10 repelling beads joined by 9 springs into a tree

Classical beads a to j move in three dimensions. Each of the springs ab, bc, bj, cd, ci, de, dh, ef, eg has the energy r²/2, and each of the 45 pairs of beads adds 1/r, r being their distance. Springs can cross. Enclose the lowest energy E₀.

Bounds are rounded outwards (lower ones down, upper ones up), the best c down, and energies in other dimensions up. Unless stated otherwise, gaps come from the printed bounds, and shares of the gap are rounded so that they add up.

For any w > 0, 1/r ≥ m(w) − wr²/2 with m = (3/2)w^(1/3), and equality at w = 1/r³. Giving each pair a weight w leaves Σ m(w) plus a quadratic form in the positions, with the matrix Ω = L − L(w), where L is the springs' graph Laplacian and L(w) that of the weights. So Ω ⪰ 0 proves E₀ ≥ Σ m(w).

Equal weights. The degrees are 1, 3, 3, 3, 3, 1, 1, 1, 1, 1, and det(λ − L) = λ(λ − 1)²(λ³ − 7λ² + 13λ − 5)(λ⁴ − 9λ³ + 23λ² − 15λ + 2). Its lowest nonzero root, 0.17918, must cover the eigenvalue 10w of L(w), so w = 0.01791 (rounded down) and E₀ ≥ 17.66.

Paths. There are 9, 12, 12, 8, 4 pairs at graph distances D = 1, 2, 3, 4, 5. Try w = c/D³. By Cauchy–Schwarz a pair's r² is at most D times the sum of r² along a shortest path, so it loads each spring there by c/D², shared equally among such paths. The loads, divided by c, are
cd: 1 + 4/4 + 8/9 + 8/16 + 4/25 = 3.5489
bc de: 1 + 4/4 + 6/9 + 6/16 + 4/25 = 3.2017
ci dh: 1 + 2/4 + 4/9 + 2/16 = 2.0694
ab bj ef eg: 1 + 2/4 + 2/9 + 2/16 + 2/25 = 1.9272
Loads up to 1 keep Ω ⪰ 0, so c ≈ 0.2818. The unrounded c gives m ≈ 0.9834, 0.4917, 0.3278, 0.2458, 0.1967 and E₀ ≥ 21.43. Testing Ω directly allows c = 0.3762, for 23.60.

Free weights. E is convex in the Gram matrix of the beads, so its minimum in 9 dimensions is easy to find, and its unrounded distances give the best w, here rounded down.
pairs | D | r | w | m | r in 3D
ab bj ef eg | 1 | 1.238 | 0.527 | 1.2116 | 1.24
bc de | 1 | 1.619 | 0.235 | 0.9257 | 1.62
cd | 1 | 1.705 | 0.201 | 0.8787 | 1.71
ci dh | 1 | 1.218 | 0.552 | 1.2305 | 1.22
ac cj df dg | 2 | 2.629 | 0.055 | 0.5704 | 2.63
aj fg | 2 | 1.796 | 0.172 | 0.8342 | 1.79
bd ce | 2 | 3.196 | 0.0306 | 0.4692 | 3.20
bi eh | 2 | 2.212 | 0.0923 | 0.6779 | 2.21
ch di | 2 | 2.417 | 0.0708 | 0.6205 | 2.42
ad cf cg dj | 3 | 4.124 | 0.0142 | 0.3632 | 4.13
ai fh gh ij | 3 | 3.089 | 0.0339 | 0.4855 | 3.07–3.10
be | 3 | 4.667 | 0.00984 | 0.3214 | 4.69
bh ei | 3 | 3.705 | 0.0196 | 0.4044 | 3.69
hi | 3 | 3.135 | 0.0324 | 0.4782 | 3.17
ae bf bg ej | 4 | 5.553 | 0.00583 | 0.2700 | 5.45–5.70
ah fi gi hj | 4 | 4.566 | 0.0105 | 0.3285 | 4.34–4.75
af ag fj gj | 5 | 6.412 | 0.00379 | 0.2339 | 6.05–6.71
Ω has the diagonal 0.174, 1.547, 1.772, 1.772, 1.547, 0.174, 0.174, 0.144, 0.144, 0.174, and exact elimination finds only the positive pivots 0.174, 0.261, 0.304, 0.404, 0.674, 0.001, 0.0006, 0.0006, 0.0005. So E₀ ≥ 25.855. Weights of 14 digits (0.01 s) give 25.8689, and with the best of 150 descents in 3D,
25.8689 ≤ E₀ ≤ 25.8738.

Relative to the upper bound, the gap is 32% with equal weights, 17% with paths, 8.8% with the best c and 0.019% with free weights. The relaxed optimum spans 5 dimensions (numerically), with Σx² = 53.5, 3.27, 2.99, 1.61, 1.61 along its principal axes. The trial has Σx² = 54.0, 4.92, 4.29. Of the gap, from unrounded values, 0.3% is the quadratic form Ω, and the tangents lose 99.7%, led by the rows of ah (56.8%), af (28.1%) and ae (12.0%). The best energies found in 1D (29.0328) and in 2D (25.9217) obey the same bound.